Be³⁺ in a spherical cavity with a harmonic potential: local-energy bounds

In atomic units, H = −½∇² − 4/r + 0.03125r² acts in the 3D continuum region r < 2, with ψ = 0 at r = 2. Bound E, the lowest level with ℓ = 1, from both sides. Levels are counted within that sector.

Bounds, including intermediate ones, are rounded outwards (lower ones down, upper ones up). Gaps and shortfalls come from the printed numbers.

The term 0.03125r² is at least 0. Removing the wall at r = 2 lowers every level, to the Coulomb level n = 1 + 1 = 2, so E ≥ −4²/(2·2²) = −2.000. A share 0.89 of the kinetic energy holds −4/r above its level n = 2, −2/0.89. The other 0.11 sees the empty cavity, whose lowest level exceeds 2.523, so E ≥ 0.11·2.523 − 2/0.89 ≥ −1.970. The tangent 4/r ≤ (35/32)/r² + 128/35 turns the empty cavity's Bessel order 3/2 into 1/4. That function's first positive zero exceeds 2.78, so E ≥ 2.78²/8 − 128/35 ≥ −2.692.

Put r = 2x and write the radial function as r f(x). On 0 < x < 1,
  Hf = [−x f″ − 4f′ − (16 − x³)f]/(8x).
The boundary condition is f(1) = 0. If f > 0 inside, E lies between the extremes of the local energy e = Hf/f (Barta). For e to stay finite, f needs f′(0) = −4f(0) (the cusp) and f″(1) = −4f′(1).

For f = a₀ + a₁x + a₂x² + a₃x³ that means 4a₀ + a₁ = 0, a₀ + a₁ + a₂ + a₃ = 0 and 2a₁ + 5a₂ + 9a₃ = 0, so f = 4 − 16x + 19x² − 7x³ = (1 − x)(4 − 12x + 7x²). It has a zero between 0 and 1/2, since f(1/2) = −1/8, and gives no bound.

Degree 5 allows:
  f = (1 − x)(11 − 33x + 47x² − 33x³ + 9x⁴) = 11 − 44x + 80x² − 80x³ + 42x⁴ − 9x⁵,
  f′ = −44 + 160x − 240x² + 168x³ − 45x⁴,
  f″ = 160 − 480x + 504x² − 180x³,
  8x·Hf = −96x + 160x² + 115x³ − 356x⁴ + 224x⁵ − 80x⁶ + 42x⁷ − 9x⁸,
  e = (−96 + 64x + 179x² − 177x³ + 47x⁴ − 33x⁵ + 9x⁶)/(88 − 264x + 376x² − 264x³ + 72x⁴).
Expand both polynomials in x^j(1 − x)^(6 − j):
j | numerator | denominator | ratio
0 | −96 | 88 | −1.09
1 | −512 | 264 | −1.94
2 | −941 | 376 | −2.50
3 | −741 | 360 | −2.06
4 | −210 | 216 | −0.97
5 | −10 | 64 | −0.16
6 | −7 | 8 | −0.88
The denominators are positive, so f has no other zero and e is a weighted mean of the ratios. Rows 2 and 5, rounded outwards, prove −2.51 ≤ E ≤ −0.15. Subdivision sharpens that to −1.90 ≤ E ≤ −0.64, with e least near x = 0.41.

Degree 8 does better:
  f = (1 − x)(14 − 42x + 66x² − 71x³ + 57x⁴ − 33x⁵ + 12x⁶ − 2x⁷) = 14 − 56x + 108x² − 137x³ + 128x⁴ − 90x⁵ + 45x⁶ − 14x⁷ + 2x⁸,
  f′ = −56 + 216x − 411x² + 512x³ − 450x⁴ + 270x⁵ − 98x⁶ + 16x⁷,
  f″ = 216 − 822x + 1536x² − 1800x³ + 1350x⁴ − 588x⁵ + 112x⁶,
  8x·Hf = −184x + 738x² − 1378x³ + 1496x⁴ − 882x⁵ + 123x⁶ + 176x⁷ − 122x⁸ + 45x⁹ − 14x¹⁰ + 2x¹¹,
  e = (−184 + 554x − 824x² + 672x³ − 210x⁴ − 87x⁵ + 89x⁶ − 33x⁷ + 12x⁸ − 2x⁹)/(112 − 336x + 528x² − 568x³ + 456x⁴ − 264x⁵ + 96x⁶ − 16x⁷).
Expand both polynomials in x^j(1 − x)^(9 − j):
j | numerator | denominator | ratio
0 | −184 | 112 | −1.6429
1 | −1102 | 672 | −1.6399
2 | −3016 | 1872 | −1.6111
3 | −5040 | 3128 | −1.6113
4 | −5642 | 3432 | −1.6439
5 | −4301 | 2568 | −1.6748
6 | −2191 | 1312 | −1.6700
7 | −724 | 440 | −1.6455
8 | −145 | 88 | −1.6477
9 | −13 | 8 | −1.6250
Rows 5 and 2, rounded outwards, prove −1.6749 ≤ E ≤ −1.6111. Subdivision sharpens that to −1.6560 ≤ E ≤ −1.6250, with e least near x = 0.71.

The next level in the sector is Δ ≈ 4.20 higher. Polynomials fitted to flatten e about a numerical solution's energy, checked exactly, give:
degree | lower | upper | gap/Δ | seconds
5 | −2.04 | −1.06 | 0.23 | 0.007
7 | −1.653 | −1.625 | 0.0067 | 0.01
9 | −1.63943 | −1.63900 | 1.0e-4 | 0.01
11 | −1.6392189 | −1.6392143 | 1.1e-6 | 0.02
14 | −1.6392166191 | −1.6392166159 | 7.6e-10 | 0.03

At E ≈ −1.639 the eigenfunction's series begins 1 − 4x + 7.71x² − 9.77x³ + 9.23x⁴ − 6.99x⁵, and f/14 begins 1 − 4x + 7.71x² − 9.79x³ + 9.14x⁴ − 6.43x⁵. The printed f of degree 8 has ⟨r⟩ ≈ 0.9505, against 0.9519 for the eigenfunction (both uncertified). Its bounds are 0.0074 Δ apart, while its mean energy is only 5.1e-6 Δ above E (from unrounded values). The comparison bounds fall short of the best upper bound by 0.086 Δ (free atom), 0.079 Δ (shared kinetic energy) and 0.25 Δ (inverse-square tangent).

Local-energy bounds on the same level with ∂ψ/∂r = −σψ at r = 2:
σ | lower | upper
0 | −2.3229 | −2.3228
0.5 | −2.1418 | −2.1417
5 | −1.7710 | −1.7709
∞ (ψ = 0) | −1.6393 | −1.6392